When does the well (1 + r + r²/2)e^(−r) first bind in the s wave? Pointwise and averaged bounds

Take H = −∇² − g v(r) (ħ = 1, mass ½) in the continuum in three dimensions, with v(r) = (1 + r + r²/2)e^(−r). Bound states with ℓ = 0 appear at g = g₁, g₂, …. Write the radial function at zero energy as f/r, and bound g₁ by iterating from f₀ = 1 − e^(−r). Compare the start 1 − e^(−2r), and the case of v multiplied by e^(−r).

Bounds are rounded outwards (lower ones down, upper ones up), and Temple's parameter ρ is rounded down. Errors and gaps come from the printed numbers.

Let h = Gf be the bounded solution of −h″ = v f with h(0) = 0. G has a positive kernel and eigenvalues 1/gⱼ, so g₁ lies between the extremes of f/Gf for any positive f (Collatz–Wielandt). Put fₙ₊₁ = Gfₙ.

v f₀ = (1 + r + r²/2)e^(−r) − (1 + r + r²/2)e^(−2r)
f₁ = 85/16 − (6 + 3r + r²/2)e^(−r) + (11/16 + r/2 + r²/8)e^(−2r)
f₀/f₁ has its minimum 1/(85/16) = 16/85 ≈ 0.18824 at r = ∞, and has its maximum, from the slopes, 1/(17/8) = 8/17 ≈ 0.47059 at r = 0.
v f₁ = (85/16 + 85r/16 + 85r²/32)e^(−r) − (6 + 9r + 13r²/2 + 2r³ + r⁴/4)e^(−2r) + (11/16 + 19r/16 + 31r²/32 + 3r³/8 + r⁴/16)e^(−3r)
f₂ = 186641/7776 − (255/8 + 255r/16 + 85r²/32)e^(−r) + (261/32 + 17r/2 + 59r²/16 + 3r³/4 + r⁴/16)e^(−2r) − (551/1944 + 497r/1296 + 7r²/32 + 13r³/216 + r⁴/144)e^(−3r)
f₁/f₂ has its minimum (85/16)/(186641/7776) = 41310/186641 ≈ 0.22133 at r = ∞, and has its maximum, from the slopes, (17/8)/(11135/1296) = 162/655 ≈ 0.24733 at r = 0. Then f₃ and f₄ are found in the same way, but not written out.

G is symmetric, so aᵢ₊ⱼ = ∫₀^∞ v fᵢ fⱼ dr depends only on i + j, and each aₖ/aₖ₊₁ is a Rayleigh quotient above g₁.
a₀ = 1 + 1 + 1 − 1 − 1/2 − 1/4 + 1/3 + 1/9 + 1/27 = 187/108 ≈ 1.731481
a₁ = 1212821/165888 ≈ 7.311083, a₀/a₁ = 287232/1212821 ≈ 0.2368297
a₂ ≈ 31.7576168, a₁/a₂ ≈ 0.2302151
a₃ ≈ 138.542596, a₂/a₃ ≈ 0.2292264
a₄ ≈ 604.803446, a₃/a₄ ≈ 0.2290704

Temple's inequality needs a number ρ ≤ g₂. Here Tr G = ∫ r v dr = 6, so g₁ ≤ a₁/a₂ ≤ 0.2303 gives g₂ ≥ 1/(6 − 1/0.2303) ≥ 0.603. With ρ = 0.603, g₁ ≥ (ρaₖ₊₁ − aₖ)/(ρaₖ₊₂ − aₖ₊₁) if the numerator is positive, and k = 0 gives about 2.67710/11.8388. The row for fₙ gives the extremes of fₙ₋₁/fₙ, and then Temple's lower and Rayleigh's upper bound from the unrounded moments up to a₂ₙ, each pair with its relative gap.

iterate | least ratio | greatest | gap/g₁ | Temple | Rayleigh | gap/g₁
f₁ | 0.188 | 0.471 | 124% | 0.2261 | 0.2303 | 1.8%
f₂ | 0.2213 | 0.248 | 12% | 0.228974 | 0.229071 | 0.042%
f₃ | 0.2276 | 0.2316 | 1.7% | 0.2290388 | 0.22904132 | 0.0011%
f₄ | 0.22881 | 0.22942 | 0.27% | 0.229040487 | 0.229040553 | 0.000029%

A validated node count gives 0.2290405320 < g₁ < 0.2290405321, and g₂ ≈ 1.408. Measured from the middle of that interval, the last step divided the least ratio's error by 6.2 and Rayleigh's by 38. Knowing g₂ ≥ 1.4 would raise Temple's bound at f₂ to 0.22903994, and cut its error from 0.029% to 0.00026%.

Starting instead from f₀ = 1 − e^(−2r):
v f₀ = (1 + r + r²/2)e^(−r) − (1 + r + r²/2)e^(−3r)
f₁ = 52/9 − (6 + 3r + r²/2)e^(−r) + (2/9 + 5r/27 + r²/18)e^(−3r)
f₀/f₁ has its minimum 1/(52/9) = 9/52 ≈ 0.17308 at r = ∞, and has its maximum, from the slopes, 2/(68/27) = 27/34 ≈ 0.79412 at r = 0.
v f₁ = (52/9 + 52r/9 + 26r²/9)e^(−r) − (6 + 9r + 13r²/2 + 2r³ + r⁴/4)e^(−2r) + (2/9 + 11r/27 + 19r²/54 + 4r³/27 + r⁴/36)e^(−4r)
f₂ = 1468085/55296 − (104/3 + 52r/3 + 26r²/9)e^(−r) + (261/32 + 17r/2 + 59r²/16 + 3r³/4 + r⁴/16)e^(−2r) − (2165/55296 + 209r/3456 + 275r²/6912 + 11r³/864 + r⁴/576)e^(−4r)
f₁/f₂ has its minimum (52/9)/(1468085/55296) = 319488/1468085 ≈ 0.21762 at r = ∞, and has its maximum, from the slopes, (68/27)/(44315/4608) = 34816/132945 ≈ 0.26188 at r = 0.
a₀ = 1 + 1 + 1 − 2/3 − 2/9 − 2/27 + 1/5 + 1/25 + 1/125 = 7712/3375 ≈ 2.285037
a₁ = 1698475/186624 ≈ 9.101053, a₀/a₁ ≈ 0.2510739
a₂ ≈ 39.21266, a₁/a₂ ≈ 0.2320948
So a₁/a₂ gives g₁ ≤ 0.2321, an error of 1.3% instead of 0.55%, and f₁/f₂ lies between 0.217 and 0.262, a gap of 20% instead of 12%.

For v multiplied by e^(−r), from f₀ = 1 − e^(−r):
v f₀ = (1 + r + r²/2)e^(−2r) − (1 + r + r²/2)e^(−3r)
f₁ = 67/144 − (11/16 + r/2 + r²/8)e^(−2r) + (2/9 + 5r/27 + r²/18)e^(−3r)
f₀/f₁ has an interior minimum just above 2.009 at r ≈ 1.5, and has its maximum, from the slopes, 1/(85/216) = 216/85 ≈ 2.5412 at r = 0.
v f₁ = (67/144 + 67r/144 + 67r²/288)e^(−2r) − (11/16 + 19r/16 + 31r²/32 + 3r³/8 + r⁴/16)e^(−4r) + (2/9 + 11r/27 + 19r²/54 + 4r³/27 + r⁴/36)e^(−5r)
f₂ = 156633833/691200000 − (737/2304 + 67r/288 + 67r²/1152)e^(−2r) + (929/8192 + 171r/1024 + 107r²/1024 + r³/32 + r⁴/256)e^(−4r) − (1699/84375 + 919r/28125 + 769r²/33750 + 26r³/3375 + r⁴/900)e^(−5r)
f₁/f₂ has an interior minimum just above 2.0504 at r ≈ 1.9, and has its maximum, from the slopes, (85/216)/(32573299/172800000) = 68000000/32573299 ≈ 2.0876 at r = 0.
a₀ = 1/2 + 1/4 + 1/8 − 2/3 − 2/9 − 2/27 + 1/4 + 1/16 + 1/64 = 415/1728 ≈ 0.2401620
a₁ ≈ 0.11667685, a₀/a₁ ≈ 2.058352
a₂ ≈ 0.056737364, a₁/a₂ ≈ 2.056438
a₃ ≈ 0.027592913, a₂/a₃ ≈ 2.056230
a₄ ≈ 0.013419363, a₃/a₄ ≈ 2.056201
Tr G = 11/16 = 0.6875 and g₁ ≤ a₁/a₂ ≤ 2.057 allow ρ = 4.96. Temple's quotient at f₂ is about 0.08012349/0.03896713, so the moments give 2.056181 ≤ g₁ ≤ 2.0562015, while f₁/f₂ lies between 2.0504 and 2.088. These gaps are 0.0010% and 1.8% of the node count's g₁ ≈ 2.0562.